Charge transfer with five strictly correlated electrons on 9 sites of a square lattice

A finite lattice model has five electrons, at most two per site. The sites are A (0,0), B (1,0), C (0,1), D (0,2), E (5,0), F (3,1), G (4,1), H (4,2), J (5,2):

  A B       E
  C     F G
  D       H J

The Coulomb pair energy 60/r is rounded to w = 60, 42, 30, 27, 20, 19, 17, 15, 15, 13, 12, 12, 11 at squared distances r² = 1, 2, 4, 5, 9, 10, 13, 16, 17, 20, 25, 26, 29. A pair on one site has w = 90. For 0 ≤ x ≤ 1 the mean occupations are ρ = A 0.3, B 0.7, C 0.4, D 0.3, E x, F 1.55 − x, G 1.1 − x, H 0.65, J x. A plan is a mixture of configurations (lists of occupied sites) with these means, and V(x) is the least mean repulsion of any plan.

The pair energies are
   A  B  C  D  E  F  G  H  J
A 90 60 60 30 12 19 15 13 11
B    90 42 27 15 27 19 17 13
C       90 60 12 20 15 15 12
D          90 11 19 15 15 12
E             90 27 42 27 30
F                90 60 42 27
G                   90 60 42
H                      90 60
J                         90

Lower bounds. For a potential u on the sites, let c be the least of repulsion minus summed u over the 882 configurations. Averaging over a plan gives V(x) ≥ c + Σ u_i ρ_i(x), a line of slope u_E + u_J − u_F − u_G. Each u below is optimal at the stated x, and a configuration that attains c is in brackets.
1. At x = 0, u = (13, 30, 16, 0, 22, 136, 124, 74, 24) has c = 346 − 409 = −63 (ADFFG) and Σuρ = 426.6 − 214x, so V ≥ 363.6 − 214x.
2. At x = 1, u = (30, 42, 16, 0, 21, 53, 71, 72, 53) has c = 289 − 250 = 39 (ABFHJ) and Σuρ = 251.85 − 50x, so V ≥ 290.85 − 50x.
3. Lines 1 and 2 cross at x ≈ 0.44, where u = (13, 26, 16, 0, 29, 104, 103, 94, 54) has c = 288 − 314 = −26 (ADFGH) and Σuρ = 364.1 − 124x, so V ≥ 338.1 − 124x.
4. Lines 1 and 3 cross at x ≈ 0.28, where u = (13, 26, 16, 0, 29, 122, 121, 71, 31) has c = 338 − 377 = −39 (ADFGG) and Σuρ = 396.85 − 183x, so V ≥ 357.85 − 183x.
5. Lines 2 and 3 cross at x ≈ 0.64, where u = (31, 44, 16, 0, 29, 82, 103, 94, 54) has c = 332 − 354 = −22 (ABFGH) and Σuρ = 348 − 102x, so V ≥ 326 − 102x.
6. Lines 1 and 4 cross at x ≈ 0.19, where u = (13, 30, 16, 0, 22, 126, 114, 64, 24) has c = 346 − 379 = −33 (ADFFG) and Σuρ = 393.6 − 194x, so V ≥ 360.6 − 194x.
7. Lines 3 and 4 cross at x ≈ 0.33, where u = (13, 26, 16, 0, 29, 104, 103, 68, 28) has c = 288 − 288 = 0 (ADFGH) and Σuρ = 347.2 − 150x, so V ≥ 347.2 − 150x.
8. Lines 2 and 5 cross at x ≈ 0.68, where u = (31, 43, 16, 0, 22, 57, 78, 75, 53) has c = 289 − 259 = 30 (ABFHJ) and Σuρ = 268.7 − 60x, so V ≥ 298.7 − 60x.
9. Lines 4 and 7 cross at x ≈ 0.32, where u = (13, 26, 16, 0, 29, 119, 118, 68, 28) has c = 338 − 368 = −30 (ADFGG) and Σuρ = 386.95 − 180x, so V ≥ 356.95 − 180x.
10. Lines 2 and 8 cross at x ≈ 0.79, where u = (21, 33, 16, 0, 21, 56, 74, 72, 53) has c = 215 − 170 = 45 (ADEFH) and Σuρ = 250.8 − 56x, so V ≥ 295.8 − 56x.
11. Lines 8 and 10 cross at x ≈ 0.73, where u = (21, 33, 16, 0, 21, 56, 76, 74, 53) has c = 215 − 172 = 43 (ADEFH) and Σuρ = 254.3 − 58x, so V ≥ 297.3 − 58x.

Upper bounds. At both ends, and wherever the highest line changes, a plan attains it:
x = 0: 0.3 AFFGH + 0.3 BCFGH + 0.25 BDFFG + 0.1 BCFGG + 0.05 BDFGH costs 0.3·420 + 0.3·317 + 0.25·363 + 0.1·367 + 0.05·301 = 363.6.
Lines 1 and 6, x = 3/20 = 0.15: 0.3 BCFGH + 0.2 BDFGH + 0.15 AEFFH + 0.15 AFFGJ + 0.1 BCFGG + 0.1 BDFFG costs 0.3·317 + 0.2·301 + 0.15·318 + 0.15·370 + 0.1·367 + 0.1·363 = 331.5.
Lines 6 and 4, x = 2.75/11 = 0.25: 0.3 BDFGH + 0.25 AEFFH + 0.2 BCFGJ + 0.1 BCFGG + 0.1 BCFGH + 0.05 AFFGJ costs 0.3·301 + 0.25·318 + 0.2·277 + 0.1·367 + 0.1·317 + 0.05·370 = 312.1.
Lines 4 and 9, x = 0.9/3 = 0.3: 0.3 BCFGJ + 0.3 BDFGH + 0.25 AEFFH + 0.05 AEFGH + 0.05 BCFGG + 0.05 BCFGH costs 0.3·277 + 0.3·301 + 0.25·318 + 0.05·317 + 0.05·367 + 0.05·317 = 302.95.
Lines 9 and 7, x = 9.75/30 = 0.325: 0.325 BCFGJ + 0.275 BDFGH + 0.225 AEFFH + 0.075 AEFGH + 0.075 BCFGH + 0.025 BDEFG costs 0.325·277 + 0.275·301 + 0.225·318 + 0.075·317 + 0.075·317 + 0.025·262 = 298.45.
Lines 7 and 3, x = 9.1/26 = 0.35: 0.35 BCFGJ + 0.25 BDFGH + 0.2 AEFFH + 0.1 AEFGH + 0.05 BCFGH + 0.05 BDEFH costs 0.35·277 + 0.25·301 + 0.2·318 + 0.1·317 + 0.05·317 + 0.05·227 = 294.7.
Lines 3 and 5, x = 12.1/22 = 0.55: 0.35 BCFGJ + 0.25 BDEFH + 0.2 AEFHJ + 0.1 AEFGH + 0.05 BCFGH + 0.05 BDFGH costs 0.35·277 + 0.25·227 + 0.2·268 + 0.1·317 + 0.05·317 + 0.05·301 = 269.9.
Lines 5 and 8, x = 27.3/42 = 0.65: 0.35 BCFGJ + 0.3 AEFHJ + 0.25 BDEFH + 0.05 BCEGH + 0.05 BDEGH costs 0.35·277 + 0.3·268 + 0.25·227 + 0.05·264 + 0.05·248 = 259.7.
Lines 8 and 11, x = 1.4/2 = 0.7: 0.3 AEFHJ + 0.3 BDEFH + 0.25 BCFGJ + 0.1 BCEGJ + 0.05 BCGHJ costs 0.3·268 + 0.3·227 + 0.25·277 + 0.1·242 + 0.05·295 = 256.7.
Lines 11 and 10, x = 1.5/2 = 0.75: 0.3 AEFHJ + 0.25 BDEFH + 0.15 BCEGJ + 0.15 BCFGJ + 0.1 BCFHJ + 0.05 BDEGJ costs 0.3·268 + 0.25·227 + 0.15·242 + 0.15·277 + 0.1·275 + 0.05·226 = 253.8.
Lines 10 and 2, x = 4.95/6 = 0.825: 0.3 AEFHJ + 0.225 BCEGJ + 0.175 BCFHJ + 0.175 BDEFH + 0.075 BDEFJ + 0.05 BDEGJ costs 0.3·268 + 0.225·242 + 0.175·275 + 0.175·227 + 0.075·208 + 0.05·226 = 249.6.
x = 1: 0.35 BCEHJ + 0.3 AEFHJ + 0.25 BDEFJ + 0.05 BCEGJ + 0.05 BDEGJ costs 0.35·243 + 0.3·268 + 0.25·208 + 0.05·242 + 0.05·226 = 240.85.
Mixing neighbouring plans attains it in between, so V is exact throughout. Its greatest sag below its end-to-end chord is 26.19, and relative to that the largest gap was 55% with 2 lines, 12% with 3, 7.4% with 4, 4.2% with 5 to 7, 0.92% with 8 or 9 and 0.19% with 10.

At a kink two potentials are optimal, so their difference stops a combination of counts n from fluctuating:
x | slope | in every optimal plan
0.15 | −214 → −194 | n(FGH) = 3
0.25 | −194 → −183 | 11n(BF) + 7n(ACD) = 29
0.3 | −183 → −180 | n(FGHJ) = 3
0.325 | −180 → −150 | n(FG) = 2
0.35 | −150 → −124 | n(HJ) = 1
0.55 | −124 → −102 | 9n(AB) − 11n(F) = −2
0.65 | −102 → −60 | 25n(FG) + 19n(H) + 7n(E) + n(BJ) = 52, and also n(BEJ) = 2
0.7 | −60 → −58 | n(CDJ) − n(G) − 9n(AB) = −8
0.75 | −58 → −56 | n(GH) = 1
0.825 | −56 → −50 | 3n(AB) − n(FG) = 2
For any bias b between −102 and −60, V(x) − bx is least at x = 0.65.